The vertical singlet–triplet gap of cytosine, by partitioning

Cytosine, C₄H₅N₃O, is the planar ring NH–C(O)–N–C(NH₂)–CH–CH, numbered 1 to 6 in that order, with O7 on C2 and N8 on C4. The ring atoms lie on a circle in the yz plane, with z pointing from its centre to N1 and numbers increasing from +z towards +y, and outside bonds are radial (120° angles within substituents). It has N1–C2 = 1.41, C2–N3 = 1.39, N3–C4 = 1.32, C4–C5 = 1.44, C5–C6 = 1.36, C6–N1 = 1.36, C2–O7 = 1.22, C4–N8 = 1.35, N–H = 1.01 and C–H = 1.09 Å. Ĥ is the Coulomb Hamiltonian of 10 π electrons (48 more are frozen) in 8 orbitals: π₁² π₂² π₃² π₄² π₅² of Hartree–Fock (RHF) in cc-pVDZ, and the 3 virtual π combinations closest to the STO-3G space. Its rounded integrals define a finite-basis problem, not the continuum one. Energies are in mEh, with totals counted from E(RHF) = −392.645 Eh. The Fock levels are π₁ −616 (28% on N1), π₂ −534 (43% on N8), π₃ −479 (36% on O7), π₄ −377 (41% on N8), π₅ −331 (30% on C5), π₆ 193 (37% on C6), π₇ 269 (38% on C2) and π₈ 427 (23% on C4). Percentages are uncertified weights of orbitals on atoms and, below, of vectors in excitations i → a of the RHF determinant (only the largest are listed). The active orbitals are then relaxed to minimize the mean energy of the two states below (CASSCF), and keep their names.

Bound G = E(triplet) − E(singlet) between the lowest states of each spin in these orbitals (labels in Cs), from growing sets of perturbatively selected configurations. Bounds are rounded outwards. Widths are taken from the printed bounds; other table entries, intermediate steps and diagnostics use unrounded values.

As an exception, the bounds on G come from the printed bounds on the two energies. The Ritz bound U is rounded up.

Each set starts from the heaviest configuration in its spin's lowest state, as found by an untimed diagonalization. The kept configurations give a Ritz bound U, with residual r. Replacing Ĥ's block among the others by anything smaller gives a lower bound, as a small Schur complement. Two choices are a flat floor q, and a scaled diagonal U + κ(D − U), with D each configuration's mean energy. The best q and κ are found from that whole block, and proved by Cholesky factorizations. For small r, the scaled bound is usually about U − e₂/κ, where e₂ = Σr²/(D − U) is the second-order correction.

The singlet (1176 ¹A′ states) starts from RHF's occupations. Its largest second-order terms are 4.89 (π₅² → π₇²), 4.29 (π₃² → π₇²) and 3.78 (π₃ π₅ → π₇ π₈). With a residual norm of 249.45 and q = 156, the flat bound is 80.34 − √(75.66² + 249.45²) ≈ −180.4.
kept | ms | U | ‖r‖ | q | flat bound | e₂ | κ | scaled bound | state that limits κ
1 | 1100 | 4.7 | 249 | 156 | −180.4 | 61.8 | 0.29 | −136.8 | 19% π₅ → π₆
7 | 990 | −13.4 | 223 | 167 | −168.2 | 45.5 | 0.35 | −117.4 | 38% π₅ → π₆
23 | 870 | −32.5 | 187 | 227 | −141.6 | 29.7 | 0.44 | −96.6 | 32% π₄ → π₆
81 | 1100 | −58.8 | 106 | 373 | −88.5 | 7.50 | 0.51 | −74.8 | 6.7% π₃ π₄ → π₆²
220 | 830 | −65.2 | 64.3 | 478 | −74.6 | 2.16 | 0.60 | −69.3 | 2.8% π₂ π₄² → π₆ π₇²
529 | 2900 | −67.26 | 30.9 | 500 | −69.23 | 0.442 | 0.66 | −67.99 | 11% π₂ π₄² → π₆ π₇²
With 220 kept, the scaled bound is 1.5 under the uncertified −67.756, and the flat one 6.8. Plain U − e₂ is no bound: with 1 kept it gives −57.1, above that −67.756.

The triplet (1512 ³A′ states) starts from π₅ → π₆. Left outside is a state that is 68% π₄ → π₆, too low for a useful κ. With a residual norm of 257.55 and q = 133, the flat bound is 164.30 − √(31.30² + 257.55²) ≈ −95.2.
kept | ms | U | ‖r‖ | q | flat bound | e₂ | κ | scaled bound | state that limits κ
1 | 1300 | 195.6 | 258 | 133 | −95.2 | – | – | – | 68% π₄ → π₆
7 | 2300 | 159.4 | 239 | 262 | −38.7 | 70.5 | 0.23 | −2.9 | 25% π₄ → π₇
28 | 2000 | 127.3 | 210 | 321 | −11.5 | 40.9 | 0.40 | 40.4 | 21% π₄ π₅ → π₆²
104 | 2100 | 102.3 | 162 | 334 | 3.3 | 21.0 | 0.48 | 57.9 | 50% π₂ → π₆
273 | 2100 | 83.8 | 90.6 | 370 | 48.1 | 5.26 | 0.59 | 73.9 | 26% π₂ → π₆
680 | 3700 | 78.6 | 42.9 | 760 | 75.5 | 0.938 | 0.67 | 77.0 | 11% π₂² π₄ → π₆ π₇ π₈
With 273 kept, the scaled bound is 3.6 under the uncertified 77.495, and the flat one 29. Plain U − e₂ is no bound: with 7 kept it gives 88.9, above that 77.495. Ignoring the signs outside the kept 273, as Gershgorin's discs do, would cut κ from 0.59 to −1.14.

Row by row, with the better lower bound, G lies in [−99.9, 332.4], [10.5, 276.8], [72.9, 223.9], [116.7, 177.1], [139.1, 153.1] and [144.26, 146.59]. The last is [3.925, 3.989] eV, with a width of 1.6% of the uncertified |G| = 145.3 mEh. In this space the singlet is lower, as row 2 is the first to show.